Certified bond orders and spin densities of a nine-site piece of the triangular lattice in the attractive Hubbard model

The sites, with one orbital each, lie on a triangular grid:

 1   2   3
   4   5   6
     7   8   9

The 16 nearest-neighbour bonds are 1–2–3, 4–5–6, 7–8–9, 1–4, 2–4, 2–5, 3–5, 3–6, 4–7, 5–7, 5–8, 6–8 and 6–9. The Hamiltonian is H = −t Σ hᵢⱼ + U Σ nᵢ↑nᵢ↓, where hᵢⱼ = Σσ (c†ᵢσ cⱼσ + h.c.) hops along a bond. Here t = 1 and U = −4, so energies are in units of t.

Consider the lowest state of this finite lattice model with nine electrons and total spin S = Sᶻ = 1/2, or the equal mixture if there are several. We bound its expectation values of 12 local operators X, such as h₂₃, Sᶻ₁, n₅↑n₅↓ and S₃·S₅. A bond's order is ⟨hᵢⱼ⟩/2.

Bounds are rounded outwards (lower ones down, upper ones up, after a tiny safety margin that can shift even round values). Ratios and percentages come from the printed numbers.

The one-electron levels are −3.895, −2, −1, −0.397, 1 (twice), 1.292 and 2 (twice), so nine free electrons leave an open shell, with one in the two orbitals at 1. A Lanczos vector of spin 1/2 over 15,876 determinants shows that the lowest doublet has ⟨H⟩ ≤ −24.6045, against −23.4591 for the best determinant found, a correlation energy of 1.1454. So that doublet's ⟨X⟩ lies between the least and greatest values over all moments that obey its ceiling on ⟨H⟩, make ⟨A†B⟩ a positive semidefinite matrix, and have ⟨A†Z⟩ = 0 for Z = Σnᵢ − 9 and the total Sᶻ − 1/2 and S⁺. They are also invariant under the four permutations of the sites that preserve H. A and B run over 1, cᵢσ, nᵢ, nᵢ↑nᵢ↓, cᵢ↑cᵢ↓ and the spins Sᵢ and the families below, together with adjoints, spin-rotated images and i ↔ j.

level | added | moments | ⟨H⟩ ≥ | room under the ceiling | room/correlation energy | seconds for all X
1 | nᵢ↓cᵢ↑ on the 9 sites | 234 | −25.8317 | 1.2272 | 107% | 2.4
2 | c†ⱼ↓cᵢ↑cᵢ↓ on the 16 bonds | 684 | −25.6393 | 1.0348 | 90% | 12
3 | nᵢcⱼ↑ on the 16 bonds; c†ᵢσ cⱼσ′ and cᵢσ cⱼσ′ on the 16 bonds | 1930 | −25.0803 | 0.4758 | 42% | 130
4 | stationarity conditions, ⟨[H, A†B]⟩ = 0, true of any eigenstate, for A and B of the form cᵢ↑ or nᵢ↓cᵢ↑ | 1968 | −25.0684 | 0.4639 | 41% | 140

Each end of each interval on ⟨X⟩ has its own verified certificate.

X | level 1 | level 2 | level 3 | level 4 | symmetry-averaged trial state
h₁₂ | [0.19, 1.33] | [0.24, 1.28] | [0.393, 1.164] | [0.456, 1.087] | 0.687
h₂₃ | [0.16, 1.27] | [0.25, 1.24] | [0.407, 1.147] | [0.499, 1.057] | 0.878
h₂₄ | [−0.32, 1.48] | [−0.22, 1.42] | [0.017, 1.273] | [0.147, 1.119] | 0.853
h₂₅ | [−0.04, 0.94] | [0.05, 0.93] | [0.237, 0.859] | [0.306, 0.783] | 0.568
h₃₅ | [−0.26, 1.34] | [−0.14, 1.30] | [0.152, 1.189] | [0.234, 1.092] | 0.861
h₂₃ − h₂₅ | [−0.56, 1.06] | [−0.49, 0.97] | [−0.314, 0.751] | [−0.197, 0.632] | 0.310
Sᶻ₁ | [−0.12, 0.27] | [−0.11, 0.25] | [−0.048, 0.180] | [−0.008, 0.136] | 0.081
Sᶻ₅ | [−0.19, 0.38] | [−0.17, 0.35] | [−0.100, 0.247] | [−0.040, 0.192] | 0.022
n₁↑n₁↓ | [0.01, 0.98] | [0.04, 0.96] | [0.173, 0.882] | [0.208, 0.830] | 0.676
n₅↑n₅↓ | [−0.01, 0.89] | [−0.01, 0.83] | [0.004, 0.615] | [0.038, 0.549] | 0.159
S₂·S₅ | [−0.34, 0.21] | [−0.33, 0.21] | [−0.109, 0.042] | [−0.094, 0.032] | −0.026
S₃·S₅ | [−0.39, 0.38] | [−0.37, 0.37] | [−0.166, 0.074] | [−0.147, 0.059] | −0.050

No level proves that ⟨h₂₃⟩ > ⟨h₂₅⟩, as in the trial state. Subtracting level 4's intervals of h₂₃ and h₂₅ would give [−0.284, 0.751], 1.25 times as wide as bounding the difference itself. Stationarity narrows the intervals by 12% for n₁↑n₁↓ up to 37% for Sᶻ₁.

A worse trial state raises the ceiling. At level 3 the interval for h₂₅ then grows like this:

ceiling raised by | room | interval | width/√room
0 | 0.4758 | [0.237, 0.859] | 0.90
0.5 | 0.9758 | [0.047, 0.933] | 0.90
1 | 1.4758 | [−0.107, 0.972] | 0.89
7 | 7.4758 | [−0.897, 1.001] | 0.69

From the first row to the third, the width goes as the room to the power 0.49, near the ½ expected if the least energy at fixed ⟨X⟩ is quadratic in ⟨X⟩.